Casimir bounds for Mn₄Cr₃ as a 7-site fragment of the face-centred cubic lattice

Sites 1, 4, 7 are Cr³⁺ (s = 3/2); sites 2, 3, 5, 6 are Mn²⁺ (s = 5/2). H = Σ J Sᵢ·Sⱼ over 14 bonds (model values, cm⁻¹):
J = 16 on 1–4
J = 12 on 2–7, 3–7, 4–5, 4–6
J = 4 on 1–2, 1–3, 1–5, 1–6, 1–7, 5–7, 6–7
J = 3 on 2–5, 3–6
Bound E₀, the lowest of its 82,944 energies, by splitting H into solvable pieces.

Bounds are rounded outwards (lower ones down, upper ones up). Gaps, the slack and its shares come from the printed numbers.

If H is a sum of pieces, E₀ is at least the sum of their lowest eigenvalues. S(A) sums the spins on the sites A, so S(A)² = Σ s(s+1) + 2Σ Sᵢ·Sⱼ. Two such spins of sizes a and b, coupled to c (written a ⊗ b → c), have S(A)·S(B) = [c(c+1) − a(a+1) − b(b+1)]/2. Images are under (2 3)(5 6).

Minimizing each bond, E₀ ≥ −6×4×(3/2)×(5/2 + 1) − 16×(3/2)×(3/2 + 1) − 4×(3/2)×(3/2 + 1) − 2×3×(5/2)×(5/2 + 1) − 4×12×(3/2)×(5/2 + 1) = −505.5. That would need S₁·S(2…7) = −4×5.25 − 2×3.75 = −28.5, below its minimum −21.

A star is a site with some of its neighbours. A linear program shares the couplings among stars:
  4 S₁·S(2…7) ≥ −4×(3/2)×(13 + 1) = −84
  12 S₄·S(1,5,6) ≥ −12×(3/2)×(13/2 + 1) = −135
  4 S₇·S(2,3,5) ≥ −4×(3/2)×(15/2 + 1) = −51; likewise S₇·S(2,3,6)
  3 S₂·S(5,7) ≥ −3×(5/2)×(4 + 1) = −37.5; likewise S₃·S(6,7)
  S₇·S(2,3) ≥ −(3/2)×(5 + 1) = −9
Pairs in several pieces get their full J: 12 + 4 = 16 on 1–4; 2×4 + 3 + 1 = 12 on 2–7 (and pairs equivalent by symmetry). So E₀ ≥ −84 − 135 − 2×51 − 2×37.5 − 9 = −405. No weights do better: ⟨Sᵢ·Sⱼ⟩ = −3.75 on 1–2, 1–3, 1–4, 1–5, 1–6, 4–5, 4–6, 5–7, 6–7; −2.25 on 1–7; −8 on 2–5, 3–6; −4.5 on 2–7, 3–7 obeys all such inequalities at this energy. But it makes S(1,2,5,7)² = 25 + 2×(−3×3.75 − 2.25 − 8 − 4.5) = −27, below its minimum 0.

Adding triangles and tetrahedra:
  S₇·S(2,3,5,6) ≥ −(3/2)×(10 + 1) = −16.5
  2 S₁·S(2,3,4) ≥ −2×(3/2)×(13/2 + 1) = −22.5
  S(1,2,5,7)² ≥ 0; likewise S(1,3,6,7)²
  10 S₄·S(1,5,6) ≥ −10×(3/2)×(13/2 + 1) = −112.5
  S(1,4,5)² ≥ (1/2)×(3/2) = 0.75; likewise S(1,4,6)²
  0.5 S(2,5,7)² ≥ 0.5×(1/2)×(3/2) = 0.375; likewise S(3,6,7)²
  8 S₇·S(2,3) ≥ −8×(3/2)×(5 + 1) = −72
Pairs in several pieces get their full J: 2×2 = 4 on 1–2, 1–5, 1–7; 10 + 3×2 = 16 on 1–4; 2 + 1 = 3 on 2–5; 8 + 2 + 2×1 = 12 on 2–7; 10 + 2 = 12 on 4–5; 2 + 2×1 = 4 on 5–7 (and pairs equivalent by symmetry). Subtract the squares' s(s+1) terms, 9×3.75 + 8×8.75 = 103.75. So E₀ ≥ −16.5 − 22.5 − 112.5 + 2×0.75 + 2×0.375 − 72 − 103.75 = −325. Bicliques such as S(1,7)·S(2,3,5,6) gain nothing.

S(A)², S(B)² and S(A)·S(B) commute, so mixed pieces are solvable too, bonded or not:
  1.5 S₁·S(2,3,4,5,7) + 0.25 S(2,3,4,5,7)² is least at 3/2 ⊗ 9/2 → 3: 1.5×(−8.25) + 0.25×24.75 = −6.1875 [2 images]
  −0.5 S₅·S(1,3,6,7) + 0.25 S(1,3,6,7)² is least at 5/2 ⊗ 2 → 9/2: −0.5×5 + 0.25×6 = −1 [2 images]
  0.5 S₁·S(2,3,4) ≥ −0.5×(3/2)×(13/2 + 1) = −5.625
  −S(2,5)·S(3,6) + 0.5 S(2,5)² + 0.5 S(3,6)² is least at 0 ⊗ 0 → 0: 0 + 0.5×0 + 0.5×0 = 0
  11.5 S₄·S(1,5,6) + 1.25 S(1,5,6)² is least at 3/2 ⊗ 13/2 → 5: 11.5×(−11.25) + 1.25×48.75 = −68.4375
  −S₄·S(2,3,7) + 0.25 S(2,3,7)² is least at 3/2 ⊗ 5/2 → 4: −3.75 + 0.25×8.75 = −1.5625
  3.5 S₇·S(2,3,5) + 0.5 S(2,3,5)² is least at 3/2 ⊗ 9/2 → 3: 3.5×(−8.25) + 0.5×24.75 = −16.5 [2 images]
  3 S₇·S(2,3) − 1.25 S(2,3)² is least at 3/2 ⊗ 5 → 7/2: 3×(−9) − 1.25×30 = −64.5
  S₁·S₄ ≥ −(3/2)×(3/2 + 1) = −3.75
  −0.5 S₅·S₆ ≥ −0.5×(5/2)×(5/2) = −3.125
Pairs in several pieces get their full J: 2×1.5 + 2×0.5 = 4 on 1–2, 1–7; 11.5 + 2×1.5 + 1 + 0.5 = 16 on 1–4; 2.5 + 1.5 + 0.5 − 0.5 = 4 on 1–5; 2×1 + 3×0.5 − 1 − 2.5 = 0 on 2–3; 2×0.5 − 1 = 0 on 2–4, 4–7; 2×1 + 2×0.5 = 3 on 2–5; 1 + 0.5 − 0.5 − 1 = 0 on 2–6; 2×3.5 + 3 + 4×0.5 = 12 on 2–7; 11.5 + 0.5 = 12 on 4–5; 2.5 − 3×0.5 − 1 = 0 on 5–6; 3.5 + 2×0.5 − 0.5 = 4 on 5–7 (and pairs equivalent by symmetry). Subtract the squares' s(s+1) terms, 3.5×3.75 + 8×8.75 = 83.125. So E₀ ≥ −2×6.1875 − 2×1 − 5.625 − 68.4375 − 1.5625 − 2×16.5 − 64.5 − 3.75 − 3.125 − 83.125 = −277.5.

Any state's mean energy bounds E₀ from above. A collinear state with 2, 3, 4 down frustrates 1–5, 1–6, 1–7, 5–7, 6–7 and gives −4×45 − 36 − 2×18.75 − 2×15 + 9 + 4×15 = −214.5. In a coupled state Sᵢ acts as gᵢS(A) (projection theorem), with g = 1 at first. Joining A to B adds the energy K times the product S(A)·S(B), where K = Σ J gᵢgⱼ over the bonds between them:
  Align S(2,3) to 5: g = 1/2.
  Align S(5,6) to 5: g = 1/2.
  S(2,3) with S₇, 5 ⊗ 3/2 → 7/2: product (15.75 − 30 − 3.75)/2 = −9, K = 2×12×(1/2) = 12, energy −108; g scales by (30 − 9)/15.75 = 4/3 and −1/3.
  S(2,3,7) with S₄, 7/2 ⊗ 3/2 → 5: product (30 − 15.75 − 3.75)/2 = 5.25, K = 0, energy 0; g scales by (15.75 + 5.25)/30 = 7/10 and 3/10.
  S₁ with S(2,3,4,7), 3/2 ⊗ 5 → 7/2: product (15.75 − 3.75 − 30)/2 = −9, K = 2×4×(7/15) + 16×(3/10) + 4×(−7/30) = 7.6, energy −68.4; g scales by (3.75 − 9)/15.75 = −1/3 and 4/3.
  S(1,2,3,4,7) with S(5,6), 7/2 ⊗ 5 → 3/2: product (3.75 − 15.75 − 30)/2 = −21, K = 2×4×(−1/3)×(1/2) + 2×3×(1/2)×(28/45) + 2×12×(2/5)×(1/2) + 2×4×(−14/45)×(1/2) = 184/45, energy −1288/15.
So E₀ ≤ −108 − 68.4 − 1288/15 = −3934/15, with S = 3/2.

method | certified E₀ | relative gap to −264.92
14 bonds | ≥ −505.50 | 91%
+ 117 stars | ≥ −405.00 | 53%
+ 12 triangles and tetrahedra | ≥ −325.00 | 23%
+ 25 bicliques | ≥ −325.00 | 23%
13 pieces as above | ≥ −277.50 | 4.7%
best mixed pieces found (0.1 s) | ≥ −273.99 | 3.4%
SDP, ⟨O†O⟩ ≥ 0 for O linear in the spins (13 moments, <0.1 s) | ≥ −332.26 | 25%
SDP, O quadratic (140 moments, <0.1 s) | ≥ −265.67 | 0.28%
collinear | ≤ −214.50 | 19%
coupled | ≤ −262.26 | 1.0%
diagonalization (blocks ≤ 1224, 2 s) | −264.93 to −264.92 | 0

Uncertified ⟨Sᵢ·Sⱼ⟩, averaged over images, in the ground state (coupled state in brackets): −4.25 (−4.20) on 1–2, −2.50 (−2.70) on 1–4, 3.26 (3.50) on 1–5, 2.06 (2.10) on 1–7, −6.46 (−6.53) on 2–5, −4.39 (−4.50) on 2–7, −4.24 (−4.20) on 4–5, 2.59 (3.27) on 5–7. The last split's slack, −264.92 + 277.5 = 12.58, divides among its pieces by how far their means in that state (from unrounded correlations) exceed their minima:
piece | mean | minimum | share with images
3.5 S₇·S(2,3,5) + 0.5 S(2,3,5)² | −14.55 | −16.5 | 31%
−S(2,5)·S(3,6) + 0.5 S(2,5)² + 0.5 S(3,6)² | 3.6 | 0 | 29%
S₁·S₄ | −2.5 | −3.75 | 10%
1.5 S₁·S(2,3,4,5,7) + 0.25 S(2,3,4,5,7)² | −5.68 | −6.1875 | 8%
3 S₇·S(2,3) − 1.25 S(2,3)² | −63.51 | −64.5 | 8%
−0.5 S₅·S(1,3,6,7) + 0.25 S(1,3,6,7)² | −0.52 | −1 | 8%
−S₄·S(2,3,7) + 0.25 S(2,3,7)² | −1.23 | −1.5625 | 3%
11.5 S₄·S(1,5,6) + 1.25 S(1,5,6)² | −68.12 | −68.4375 | 3%
0.5 S₁·S(2,3,4) | −5.50 | −5.625 | 1%
−0.5 S₅·S₆ | −3.053 | −3.125 | 1%
Rounding makes the shares total 102%.

Diagonalization finds S = 3/2 for the ground state. It puts other total spins, led by 5/2, above −263.57, so at least 1.35 cm⁻¹ higher.